Moment bounds for a linear bridge between two t₂g² ions

The cluster has eight orbitals and eight electrons, with model parameters in eV:
- ion A: orbitals xz, yz and xy at ε = −0.4, with xz raised by 0.5; U = 4, J = 0.6
- ligand L: orbitals x and y at ε = −8; U = 4, J = 0.8
- ion B: orbitals xz, yz and xy at ε = −0.4, with xz and yz raised by 0.5; U = 4, J = 0.6
Each atom has Σ εᵢnᵢ + U Σ nᵢ↑nᵢ↓, plus Kanamori's (U − 5J/2)nᵢnⱼ − 2J Sᵢ·Sⱼ + J(c†ᵢ↑c†ᵢ↓cⱼ↓cⱼ↑ + h.c.) for each pair of its orbitals. The hopping −t Σσ (c†ᵢσ cⱼσ + h.c.) has t = 0.6 for A(xz)–L(x), A(yz)–L(y), B(xz)–L(x) and B(yz)–L(y).

E(S) is this finite model's lowest energy with total spin S, measured from −12.7 eV, the rounded minimum without hopping. Do high-degree operators on single atoms or bilinears between atoms give the better lower bound?

Bounds are rounded outwards (lower ones down, upper ones up, after a tiny safety margin that can shift even round values). Gaps and percentages come from the printed numbers, and those marked ≤ are rounded up.

Writing n(s) for n electrons with spin s, the interacting atoms have these lowest energies at and near their fillings:
- A: 1(1/2) at −0.4; 2(0) at 2.6; 2(1) at 1.4; 3(1/2) at 7.519; 3(3/2) at 5.9
- L: 2(0) at −12.8; 2(1) at −14.4; 3(1/2) at −16; 4(0) at −16
- B: 1(1/2) at −0.4; 2(0) at 2.834; 2(1) at 1.9; 3(1/2) at 8.019; 3(3/2) at 6.4

Without hopping, a lowest state has 2(1) on A, 4(0) on L and 2(1) on B, at 1.4 − 16 + 1.9. With it, numerical eigenvectors give E(0) ≤ −0.38706, E(1) ≤ −0.38820, E(2) ≤ −0.39115, E(3) ≤ 4.3121 and E(4) ≤ 10.6001. For certified lower bounds we minimize ⟨H⟩ over symmetric moments that make ⟨X†Y⟩ positive semidefinite for X and Y in one list for the whole cluster, in a state annihilated by Σnᵢ − 8, by the total Sᶻ − S and S⁺, and by operators that lead to an impossible sector. The list always has 1, c, c† and the bilinears within each atom.

One route adds the bilinears between atoms, which gives the D, Q and G conditions. The other makes each interacting atom's density matrix positive, and adds the spin-½ parts of its cubic operators c†cc, with adjoints, in which just one orbital, a hopping one, appears an odd number of times. For example, with A's orbitals numbered in order, the commutator of c₁↑ with that atom's energy is 0.1c₁↑ + 4n₁↓c₁↑ + 2.2n₂↑c₁↑ + 2.8n₂↓c₁↑ − 0.6S⁻₂c₁↓ + 0.6c†₁↓c₂↓c₂↑ + 2.2n₃↑c₁↑ + 2.8n₃↓c₁↑ − 0.6S⁻₃c₁↓ + 0.6c†₁↓c₃↓c₃↑. Sets that were too large or didn't converge for S = 2 are left out.

constraints | moments for each S | seconds | E(0) ≥ | E(1) ≥ | E(2) ≥ | gap/|E(2)|
atomic density matrices | 185, 383, 383 | 0.7 | −0.619 | −0.605 | −0.516 | 32%
those + cubic | 467, 947, 947 | 2.2 | −0.4635 | −0.4520 | −0.3988 | 2.0%
DQG | 280, 678, 678 | 1.8 | −0.3918 | −0.3929 | −0.39176 | 0.16%
DQG + atomic density matrices | 341, 803, 803 | 2.6 | −0.3916 | −0.3928 | −0.39170 | 0.14%

For the quintet, which hopping takes down to −0.391 eV, the atomic route leaves 13 times the gap that DQG does. The trial states put the triplet 2.95 meV above the quintet, but the best bracket on E(1) is 4.6 meV wide, so the table doesn't prove that order. These are some uncertified optimal moments for S = 2, each rounded on its own, where a hop is Σσ (c†c + h.c.).

mean of | first row | with cubic | DQG | last row | trial state, symmetrized
electrons in A(xz) | 0.166 | 0.037 | 0.030 | 0.030 | 0.029
electrons in A(yz) | 0.966 | 1.006 | 1.007 | 1.007 | 1.007
electrons in A(xy) | 0.984 | 1.000 | 1.000 | 1.000 | 1.000
electrons in L(x) | 1.941 | 1.956 | 1.965 | 1.965 | 1.965
electrons in L(y) | 1.943 | 1.969 | 1.964 | 1.964 | 1.964
electrons in B(xz) | 0.893 | 0.652 | 1.003 | 1.003 | 1.005
electrons in B(yz) | 0.122 | 0.380 | 0.032 | 0.032 | 0.029
electrons in B(xy) | 0.985 | 1.000 | 1.000 | 1.000 | 1.000
spin squared on A | 2.203 | 2.034 | 2.024 | 2.024 | 2.023
spin squared on B | 2.000 | 2.015 | 2.023 | 2.023 | 2.023
hop A(xz)–L(x) | 0.557 | 0.468 | 0.462 | 0.462 | 0.461
hop A(yz)–L(y) | 0.323 | 0.188 | 0.186 | 0.186 | 0.186
hop L(x)–B(xz) | 0.359 | 0.289 | 0.177 | 0.177 | 0.175
hop L(y)–B(yz) | 0.543 | 0.374 | 0.460 | 0.459 | 0.459
spin product of A and B | 0.926 | 1.000 | 1.000 | 1.000 | 1.000

Scaling every hopping changes the comparison as follows.

S | factor | E(S) ≤ | with cubic | gap | DQG | gap
0 | 0.25 | −0.02487 | −0.0280 | 13% | −0.02504 | 0.68%
0 | 0.5 | −0.09890 | −0.1134 | 15% | −0.09968 | 0.79%
0 | 2 | −1.4466 | −1.853 | 28% | −1.4781 | 2.2%
0 | 4 | −4.9911 | −6.216 | 25% | −5.140 | 3.0%
1 | 0.25 | −0.02487 | −0.0274 | 10% | −0.02506 | 0.76%
1 | 0.5 | −0.09898 | −0.1107 | 12% | −0.09980 | 0.83%
1 | 2 | −1.4601 | −1.812 | 24% | −1.4907 | 2.1%
1 | 4 | −5.1455 | −6.151 | 20% | −5.288 | 2.8%
2 | 0.25 | −0.024890 | −0.02501 | 0.48% | −0.024904 | ≤0.06%
2 | 0.5 | −0.099181 | −0.10015 | 0.98% | −0.099249 | 0.069%
2 | 2 | −1.5062 | −1.5641 | 3.8% | −1.5106 | 0.29%
2 | 4 | −5.4904 | −5.611 | 2.2% | −5.5038 | 0.24%